Cutting a C₁₈H₁₂ hydrocarbon with one pentagon, two hexagons and one heptagon into fragments: lower bounds in the extended Hubbard model

The molecule is C₁₈H₁₂, with the SMILES C1=CC2=CC=CC3=CC4=CC=CC=C4C=C3C2=C1. Its 18 carbons, numbered in that order, have one π orbital each, and the 21 bonds are 1–2–…–18, 1–18, 3–17, 7–16 and 9–14. The Hamiltonian is H = −t Σ hᵢⱼ + U Σ nᵢ↑nᵢ↓ + V Σ (nᵢ − 1)(nⱼ − 1), where hᵢⱼ = Σσ (c†ᵢσ cⱼσ + h.c.) hops along a bond. Here t = 1, U = 6 and V = 1.5 on the bonds, so energies are in units of t.

We bound E₀, the lowest energy of this finite lattice model with 18 π electrons, using interacting pieces of at most seven atoms.

Bounds are rounded outwards (lower ones down, upper ones up). Gaps and percentages come from the printed numbers.

From above, the best determinant found, which breaks spin symmetry with |n↑ − n↓| up to 0.83, gives −8.286 and a matrix-product state of bond dimension 200 gives E₀ ≤ −10.282, with a hopping energy of −18.0. For a lower bound, put xᵢ = nᵢ − 1 and qᵢ = xᵢ²/2. Since Σxᵢ = 0, the on-site terms equal 6Σqᵢ, and any multiple μΣxᵢ can be subtracted. If H is cut into pieces, E₀ is at least the sum of their lowest eigenvalues, each taken over all electron numbers N and spins S (Anderson's bound).

Start with the stars (an atom and its neighbours). Each term is shared equally among those of the 18 pieces that contain it. Here μ = 0. Like pieces share a row.

piece | how many | N, S | energy ≥
−(1/2)(h₁₂ + h₂₃) + 2(q₁ + q₂) + (3/2)q₃ + (3/4)(x₁x₂ + x₂x₃) | 6 | 3, 1/2 | −0.8479
−(1/2)(h₁₂ + h₁,₁₈) + 2(q₁ + q₂ + q₁₈) + (3/4)(x₁x₂ + x₁x₁₈) | 4 | 3, 1/2 | −0.8011
−(1/2)(h₂₃ + h₃₄ + h₃,₁₇) + 2(q₂ + q₄) + (3/2)(q₃ + q₁₇) + (3/4)(x₂x₃ + x₃x₄ + x₃x₁₇) | 4 | 4, 1 | −1.1572
−(1/2)(h₃,₁₇ + h₁₆,₁₇ + h₁₇,₁₈) + (3/2)(q₃ + q₁₆ + q₁₇) + 2q₁₈ + (3/4)(x₃x₁₇ + x₁₆x₁₇ + x₁₇x₁₈) | 2 | 4, 1 | −1.1971
−(1/2)(h₇₈ + h₈₉) + (3/2)(q₇ + q₉) + 2q₈ + (3/4)(x₇x₈ + x₈x₉) | 2 | 3, 1/2 | −0.8916

So E₀ ≥ −6×0.8479 − 4×0.8011 − 4×1.1572 − 2×1.1971 − 2×0.8916 = −17.0980. The pieces' ground states disagree: ⟨h₁₇,₁₈⟩ is 0.95 in {3, 16, 17, 18} but 1.36 in {1, 17, 18} (the trial state has 1.13), and ⟨q₁₆⟩ is 0.091 in {3, 16, 17, 18} but 0.199 in {7, 15, 16, 17} (the trial state has 0.109). Moving a little of a term to the piece where it contributes the higher energy raises the sum.

The next table tunes the shares, then adds a free-electron piece that spans the whole graph (its minimum is −Σ|one-electron levels|), and then lets overlapping pieces trade terms Sᵢ·Sⱼ, xᵢxⱼ and longer hops that cancel in the sum. Each entry has its own tuned μ.

pieces | how many | atoms in each | equal | tuned | free piece | trades | gap/hopping energy | seconds
bonds | 21 | 2 | −32.38 | −32.24 | −21.96 | −21.96 | 65% | 5.8
stars | 18 | 3–4 | −17.10 | −13.47 | −13.47 | −13.33 | 17% | 9.0
connected triples | 30 | 3 | −19.21 | −16.07 | −15.76 | −15.64 | 30% | 19
pentagons, hexagons and heptagons | 4 | 5–7 | −13.83 | −13.64 | −13.57 | −13.52 | 18% | 43
connected sets of four | 49 | 4 | −18.82 | −13.02 | −13.02 | −12.37 | 12% | 110
bonds with all their neighbours | 21 | 4–6 | −16.40 | −12.56 | −12.56 | −11.84 | 8.7% | 68

For the bonds with all their neighbours, the three steps remove 63%, 0% and 12% of the equal shares' gap. The stars end above the pentagons, hexagons and heptagons, although the latter have up to seven atoms.

Here is a whole certificate on the pentagons, hexagons and heptagons, with the shares from the column “tuned” rounded. Here μ = 0. A piece's slack is its mean in the trial state less its bound.

piece | copies | N, S | energy ≥ | slack
−(h₁₂ + h₁,₁₈ + h₂₃ + h₁₇,₁₈) − 0.5h₃,₁₇ + 6(q₁ + q₂ + q₁₈) + 3q₃ + 2.1q₁₇ − 0.1x₃ + 1.5(x₁x₂ + x₁x₁₈ + x₂x₃ + x₁₇x₁₈) + 0.5x₃x₁₇ | 1 | 5, 1/2 | −2.770 | 0.530
−(h₃₄ + h₄₅ + h₅₆ + h₆₇ + h₁₆,₁₇) − 0.5h₃,₁₇ − 0.9h₇,₁₆ + 3q₃ + 6(q₄ + q₅ + q₆) + 3.1q₇ + 4.2q₁₆ + 3.9q₁₇ + 0.1x₃ + 1.5(x₃x₄ + x₄x₅ + x₅x₆ + x₆x₇ + x₁₆x₁₇) + x₃x₁₇ + 0.6x₇x₁₆ | 1 | 7, 1/2 | −4.037 | 1.292
−(h₇₈ + h₈₉ + h₁₄,₁₅ + h₁₅,₁₆) − 0.1h₇,₁₆ − 0.3h₉,₁₄ + 2.9q₇ + 6(q₈ + q₁₅) + 2.6q₉ + 2.5q₁₄ + 1.8q₁₆ + 1.5(x₇x₈ + x₈x₉ + x₁₄x₁₅ + x₁₅x₁₆) + 0.9x₇x₁₆ + x₉x₁₄ | 1 | 6, 0 | −3.352 | 0.936
−(h₉,₁₀ + h₁₀,₁₁ + h₁₁,₁₂ + h₁₂,₁₃ + h₁₃,₁₄) − 0.7h₉,₁₄ + 3.4q₉ + 6(q₁₀ + q₁₁ + q₁₂ + q₁₃) + 3.5q₁₄ + 1.5(x₉x₁₀ + x₁₀x₁₁ + x₁₁x₁₂ + x₁₂x₁₃ + x₁₃x₁₄) + 0.5x₉x₁₄ | 1 | 6, 0 | −3.481 | 0.599

So E₀ ≥ −2.770 − 4.037 − 3.352 − 3.481 = −13.640. The slacks add up to 3.357, which is this certificate's gap up to rounding, and 38% of that lies in the piece on {3, 4, 5, 6, 7, 16, 17}. The best entry in the table of all the cuts gives −11.84 ≤ E₀ ≤ −10.282.